Band minimum with Rashba spin–orbit coupling and a Zeeman term, in a hexagonal lattice with plane group p3

A spin-½ particle in the infinite plane has H = p² + 0.5 p₁σy − 0.5 p₂σx + 0.1 σz + V, where p₁ and p₂ are the components of −i∇ along ∇x and across it (on the side of ∇y), and

V = 0.2 C₁ + 0.2 C₂ − 0.05 C₃
C₁ = cos x + cos y + cos(x − y)
C₂ = sin x − sin y − sin(x − y)
C₃ = sin(3x − y) − sin(2x − 3y) − sin(x + 2y)

The coordinates are the phases bᵢ·r of the cell's reciprocal basis, so ∇² = ∂x² + ∂x∂y + ∂y², with energies in units of ħ²b₁²/2m. Reciprocal vectors G = (h, j) have integer entries, and |G|² = h² + hj + j². Bound its least energy E₁ over all Bloch vectors.

Bounds are rounded outwards (lower ones down, upper ones up), and squared distances are rounded up. Percentages come from the printed numbers.

Term by term V ≥ −(0.2×3 + 0.2×3 + 0.05×3) = −1.35, and subdividing the cell proves V ≥ v = −0.701. First bound E₀, the least energy of p² + V, whose eigenfunction is positive and so fully symmetric.

function | t = p² | mean square
f₁ = 1 | 0 | 1
f₂ = cos x + cos y + cos(x − y) | 1 | 3/2
f₃ = sin x − sin y − sin(x − y) | 1 | 3/2
f₄ = cos(2x − y) + cos(x − 2y) + cos(x + y) | 3 | 3/2
f₅ = sin(2x − y) − sin(x − 2y) − sin(x + y) | 3 | 3/2
f₆ = cos 2x + cos 2y + cos(2x − 2y) | 4 | 3/2
f₇ = sin 2x − sin 2y − sin(2x − 2y) | 4 | 3/2
f₈ = sin(3x − y) − sin(2x − 3y) − sin(x + 2y) | 7 | 3/2
f₉ = sin(3x − 2y) − sin(2x + y) − sin(x − 3y) | 7 | 3/2
f₁₀ = sin 3x − sin 3y − sin(3x − 3y) | 9 | 3/2
f₁₁ = sin(4x − 2y) − sin(2x − 4y) − sin(2x + 2y) | 12 | 3/2
f₁₂ = sin(4x − y) − sin(3x − 4y) − sin(x + 3y) | 13 | 3/2

C₁f₁ = f₂
C₂f₁ = f₃
C₃f₁ = f₈
Vf₁ = 0.2 f₂ + 0.2 f₃ − 0.05 f₈
C₁f₂ = (3/2) f₁ + f₂ + f₄ + (1/2) f₆
C₂f₂ = −f₃ + (1/2) f₇
C₃f₂ = (1/2) f₅ + (1/2) f₇ + (1/2) f₉ + (1/2) f₁₀ + (1/2) f₁₁ + (1/2) f₁₂
Vf₂ = 0.3 f₁ + 0.2 f₂ − 0.2 f₃ + 0.2 f₄ − 0.025 f₅ + 0.1 f₆ + 0.075 f₇ − 0.025 f₉ − 0.025 f₁₀ − 0.025 f₁₁ − 0.025 f₁₂

Orthogonal to f₁ and f₂, p² + V ≥ t + v ≥ 1 − 0.701 = 0.299. So E = −0.209 is a lower bound if the Schur complement of p² + V − E on f₁ and f₂ is nonnegative. Each other function lowers that by at most the product of its couplings over t + v − E, which leaves [[a, b], [b, c]], with
a = 0.209 − 0.06/0.508 − 0.00375/6.508 ≥ 0.0903
c = 2.1135 − 0.06/0.508 − 0.0609375/2.508 − 0.0234375/3.508 − 0.0009375/6.508 − 0.0009375/8.508 − 0.0009375/11.508 − 0.0009375/12.508 ≥ 1.964
|b| = |0.3 + 0.06/0.508| ≤ 0.4182
As a > 0 and ac ≥ b², E₀ ≥ −0.209. From above, f₁ + u f₂ has energy (0.6 u + 1.8 u²)/(1 + 1.5 u²), and u = −0.16 gives E₀ ≤ −0.048. More functions give −0.1369 ≤ E₀ ≤ −0.1368.

Without V the least energy is min [p² − √(0.25 p² + 0.01)] = −0.1025, so E₁ ≥ −0.804. Multiplying the minimizing spinor plane wave by that eigenfunction gives E₁ ≤ E₀ − 0.1025 ≤ −0.239. Completing squares, H = (p₁ + 0.25σy)² + (p₂ − 0.25σx)² − 0.125 + 0.1σz + V. A gauge field, even a matrix one, can't bring the kinetic energy below that of the spinor's modulus, so this diamagnetic inequality gives E₁ ≥ E₀ − 0.125 − 0.1 ≥ −0.362. Or give a share s of p² to the spin terms and the rest to V, and add the two parts' least energies. These rows include the best of s = 0.1, 0.2, …, 0.9:

s | spin part ≥ | lattice part ≥ | E₁ ≥
0.2 | −0.321 | −0.172 | −0.493
0.4 | −0.173 | −0.223 | −0.396
0.6 | −0.129 | −0.303 | −0.432

V's symmetries, with the spin turned to match, leave 1/3 of the zone, a polygon with corners Γ = (0, 0), M′ = (1/2, −1/2), M = (0, 1/2), K′ = (2/3, −1/3) and K = (1/3, 1/3). Keep 146 spinor waves, and use H ≥ p² − 0.5 |p| − 0.801 on the rest, with |p| ≥ |G| − max |k|, in a Schur complement at energy 0.4, to get a lower matrix. Cut the domain into cells, and let μ be the lower matrix's least eigenvalue at k, which is at most the lowest band there. For any point c, μ − |k − c|² is concave in k, so its least value at the corners bounds the whole cell. With rounded entries, eight triangles give E₁ ≥ −0.326:

corners | μ there | c | squared distance to c | least difference
Γ, M, (1/6, 1/6) | −0.273, −0.252, −0.268 | (0, 0.23) | 0.053, 0.073, 0.022 | −0.326
Γ, (1/3, −1/6), (1/6, 1/6) | −0.273, −0.267, −0.268 | (0.15, 0) | 0.023, 0.031, 0.031 | −0.299
Γ, M′, (1/3, −1/6) | −0.273, −0.252, −0.267 | (0.23, −0.23) | 0.053, 0.073, 0.022 | −0.326
(1/6, 1/6), M, K | −0.268, −0.252, −0.251 | (0.16, 0.3) | 0.017, 0.034, 0.037 | −0.288
(1/6, 1/6), (1/3, −1/6), K | −0.268, −0.267, −0.251 | (0.33, 0.07) | 0.021, 0.056, 0.071 | −0.323
(1/3, −1/6), M′, K′ | −0.267, −0.252, −0.244 | (0.45, −0.3) | 0.016, 0.033, 0.041 | −0.285
(1/3, −1/6), (1/2, 0), K | −0.267, −0.252, −0.251 | (0.33, 0.07) | 0.056, 0.022, 0.071 | −0.323
(1/3, −1/6), K′, (1/2, 0) | −0.267, −0.244, −0.252 | (0.45, −0.15) | 0.016, 0.041, 0.033 | −0.285

Ritz's value at (1/16, 1/16), found by the bisection below, gives E₁ ≤ −0.272890. The slack is the distance to the best upper bound, as a share of E₀ − E₁ ≈ 0.136. Now bisect the worst cell repeatedly, each half keeping its parent's bound if that is better. Here the corner values and distances aren't rounded.

method | E₁ ≥ | slack | time
diamagnetic | −0.362 | 66% | –
sharing, s = 0.4 | −0.396 | 91% | –
three triangles | −0.368 | 70% | 70 ms
eight triangles | −0.326 | 39% | 0.2 s
30 triangles | −0.2806 | 5.7% | 0.99 s
120 triangles | −0.27367 | 0.57% | 4.3 s
500 triangles | −0.272918 | 0.021% | 18 s

So −0.272918 ≤ E₁ ≤ −0.272890. At Γ the band is at least −0.27263, so the minimum isn't there. The spin terms gain between 1.32 and 1.33 times what they do without V. At other couplings:

spin–orbit terms times | E₀ − E₁ | without V | a near-best k
0.5 | [0.107, 0.108] | 0.100 | (0, 0)
1 | [0.135, 0.137] | 0.103 | (0.06, 0.06)
1.5 | [0.239, 0.240] | 0.158 | (0.33, 0.33)